Three qubits on a chain with XY exchange, and one mode with anisotropic coupling

With Pauli matrices X, Y, Z and an untruncated oscillator a, in units of a's quantum,
H = 1.5(Z₁ + Z₂) + 3Z₃ + 0.5(X₁X₂ + Y₁Y₂ + X₂X₃ + Y₂Y₃) + a†a + [(X₁ − X₂ + X₃ + 0.5i(Y₁ − Y₂ + Y₃))a† + h.c.].
Bound the ground energy E from below, by sums of squares and by constraints on the ground state's moments.

Bounds are rounded outwards (lower ones down, upper ones up). Gaps and percentages come from the printed numbers, unless stated otherwise.

H is real and commutes with Z₁Z₂Z₃(−1)^(a†a). A Ritz state with up to 30 quanta gives E ≤ −11.18431, which is S ≈ 5.18 below the uncoupled level at −6.000. Dropping the square A†A with A = X₁ − X₂ + X₃ + 0.5i(Y₁ − Y₂ + Y₃) + a leaves −3.75 + 2.5(Z₁ + Z₂) + 4Z₃ + 2.5(X₁X₂ + X₂X₃) + Y₁Y₂ + Y₂Y₃ − 2X₁X₃ − 0.5Y₁Y₃, so E ≥ −13.7749, a gap of 0.50 S.

Any other squares A†A may be dropped too, if what remains acts on the qubits alone. Letting A combine a, a† and qubit operators of the same symmetry gives −11.3715, closing 93% of that gap. Further terms in A, the best pair first, with the runners-up in brackets:
X₂X₃a and X₂X₃a†: −11.2377, 98% closed (in their place, the pair with X₁X₃a would reach about −11.2468 and that with X₁X₂a −11.2593).
Z₂a and Z₂a†: −11.2093, 99% closed (in their place, the pair with iY₂X₃a would reach about −11.2093 and that with Z₁a −11.2109).
X₁X₃a and X₁X₃a†: −11.1975, 99% closed (in their place, the pair with X₁X₂a would reach about −11.1980 and that with iX₁Y₂a −11.1988).

Pruned and rounded, such a certificate is H = R + Σ Qᵢⱼvᵢ†vⱼ, with Q positive semidefinite and given by its lower triangle:
v = (X₁, iY₁, X₂, iY₂, X₃, iY₃, Z₁X₂, X₂Z₃, a, a†),
Q = [1.37; 0.092, 0.353; −0.509, 0.788, 2.221; −0.187, −0.317, −0.651, 0.297; 0.841, −0.173, −1.042, 0.074, 1.142; −0.068, 0.416, 1.049, −0.36, −0.38, 0.524; 0.426, 0.486, 0.942, −0.462, −0.069, 0.54, 0.744; 0.274, 0.452, 0.867, −0.425, 0.045, 0.494, 0.651, 0.66; 0.859, 0.171, −0.118, −0.222, 0.628, 0.073, 0.408, 0.376, 0.644; 0.141, −0.329, −0.882, 0.278, 0.372, −0.427, −0.408, −0.376, 0, 0.356].
Expanding reproduces H's terms with oscillators, here up to adjoints:
X₁a: 0.859 + 0.141 = 1
iY₁a: −0.171 − 0.329 = −0.5
X₂a: −0.118 − 0.882 = −1
iY₂a: 0.222 + 0.278 = 0.5
X₃a: 0.628 + 0.372 = 1
iY₃a: −0.073 − 0.427 = −0.5
a†a: 0.644 + 0.356 = 1
Z₁X₂a: 0.408 − 0.408 = 0
X₂Z₃a: 0.376 − 0.376 = 0
What remains is R = −7.667 − 0.2Z₁ + 0.198Z₂ + 0.506Z₃ + 0.546X₁X₂ + 1.134Y₁Y₂ − 0.924Z₁Z₂ − 1.682X₁X₃ − 0.832Y₁Y₃ − 1.302Z₁Z₃ + 1.596X₂X₃ + 1.22Y₂Y₃ − 0.85Z₂Z₃ − 0.548X₁X₂Z₃ + 0.138Z₁X₂X₃, whose lowest eigenvalue gives E ≥ −11.819. This short version closes 76% of the first gap.

Allowing every A that is linear in the oscillator is the same as minimizing ⟨H⟩ over moments of degree 2 with all ⟨A†A⟩ ≥ 0, and gives −11.1911. An eigenstate also has ⟨[H, O]⟩ = 0, which that optimum violates. Of the most violated cases, these four gain most, with shares from unrounded bounds:
[H, X₁X₂X₃a] = −X₁X₂ + X₁X₃ − X₂X₃ + 0.5(X₁X₂Z₃ − X₁Z₂X₃ + Z₁X₂X₃) − X₁X₂X₃a + 6iX₁X₂Y₃a + 3i(X₁Y₂X₃a + Y₁X₂X₃a) − X₁X₂Z₃a² + X₁X₂Z₃a†a + X₁Z₂X₃a² − X₁Z₂X₃a†a − Z₁X₂X₃a² + Z₁X₂X₃a†a has the mean 0.032. Imposed alone, it closes 2.5% of what is left.
[H, X₁Y₂Y₃a] = −0.5i(X₁Y₂ − X₁Y₃) − Y₂Y₃ + i(X₁Y₂Z₃ − X₁Z₂Y₃) + 0.5Z₁Y₂Y₃ − i(Z₁Y₃a − Z₂Y₃a) − 3i(X₁X₂Y₃a − Y₁Y₂Y₃a) − 6iX₁Y₂X₃a − X₁Y₂Y₃a + 2i(X₁Y₂Z₃a² + X₁Y₂Z₃a†a − X₁Z₂Y₃a² − X₁Z₂Y₃a†a) − Z₁Y₂Y₃a² + Z₁Y₂Y₃a†a has the mean −0.046. Imposed alone, it closes 1.1% of what is left.
[H, Y₁X₂Y₃a] = −0.5i(Y₁X₂ + X₂Y₃) + Y₁Y₃ + i(Y₁X₂Z₃ + Z₁X₂Y₃) − 0.5Y₁Z₂Y₃ − i(Y₁Z₂a − Y₁Z₃a − Z₁Y₃a + Z₂Y₃a) − 3i(X₁X₂Y₃a − Y₁Y₂Y₃a) − 6iY₁X₂X₃a − Y₁X₂Y₃a + 2i(Y₁X₂Z₃a² + Y₁X₂Z₃a†a + Z₁X₂Y₃a² + Z₁X₂Y₃a†a) + Y₁Z₂Y₃a² − Y₁Z₂Y₃a†a has the mean −0.046. Imposed alone, it closes 1.1% of what is left.
[H, Y₁Y₂X₃a] = −Y₁Y₂ + 0.5i(Y₁X₃ − Y₂X₃) + 0.5Y₁Y₂Z₃ − i(Y₁Z₂X₃ − Z₁Y₂X₃) + i(Y₁Z₂a − Y₁Z₃a) − 3i(X₁Y₂X₃a + Y₁X₂X₃a) − Y₁Y₂X₃a + 6iY₁Y₂Y₃a − Y₁Y₂Z₃a² + Y₁Y₂Z₃a†a − 2i(Y₁Z₂X₃a² + Y₁Z₂X₃a†a − Z₁Y₂X₃a² − Z₁Y₂X₃a†a) has the mean −0.041. Imposed alone, it closes under 1% of what is left.
A ground state has ⟨O†[H, O]⟩ ≥ 0 as well, since O cannot lower its energy. One case limits the fourth moment:
O = a²: ⟨2(X₁a†²a − X₂a†²a + X₃a†²a) + i(Y₁a†²a − Y₂a†²a + Y₃a†²a) + 2a†²a²⟩ ≤ 0.

In the table O runs over the products whose commutator fits the degree, and ⟨Oᵢ†[H, Oⱼ]⟩ is a positive matrix. A row keeps the bound from a subset of its constraints if that came out higher.
constraints | moments | lower bound | gap/S | time
degree 2: squares | 103 | −11.1911 | 0.0013 | 30 ms
and [H, O] | 103 | −11.1862 | 3.6e-4 | 40 ms
and O†[H, O] | 103 | −11.1859 | 3.1e-4 | 0.2 s
degree 4: squares alone | 251 | −11.1911 | 0.0013 | 0.3 s
and O†[H, O] for O = a² | 251 | −11.1899 | 0.0011 | 0.2 s
and [H, O] | 251 | −11.18531 | 1.9e-4 | 0.2 s
and O†[H, O] | 251 | −11.18531* | 1.9e-4 | 8 s
*Proved, but the solver was too inaccurate to tell whether these constraints give more.
Squares of degree 4 alone gain nothing, as their quartic terms cannot cancel. The solver's residuals are bounded with the ground state's ‖aᵏψ‖ ≤ 4.5ᵏ, which follows from taking those powers for O.

With ⟨H⟩ held below the Ritz bound, the sixth row encloses these moments of the equal mixture of ground states:
moment | first row's optimum (uncertified) | proved
⟨Z₁⟩ | −0.256 | [−0.256, −0.253]
⟨Z₂⟩ | −0.238 | [−0.238, −0.235]
⟨Z₃⟩ | −0.454 | [−0.454, −0.452]
⟨X₁X₂⟩ | −0.920 | [−0.922, −0.920]
⟨Y₁Y₂⟩ | −0.050 | [−0.0504, −0.0499]
⟨X₂X₃⟩ | −0.843 | [−0.846, −0.843]
⟨Y₂Y₃⟩ | −0.046 | [−0.0463, −0.0459]
⟨X₁a⟩ | −2.691 | [−2.71, −2.69]
⟨iY₁a⟩ | 0.070 | [0.064, 0.068]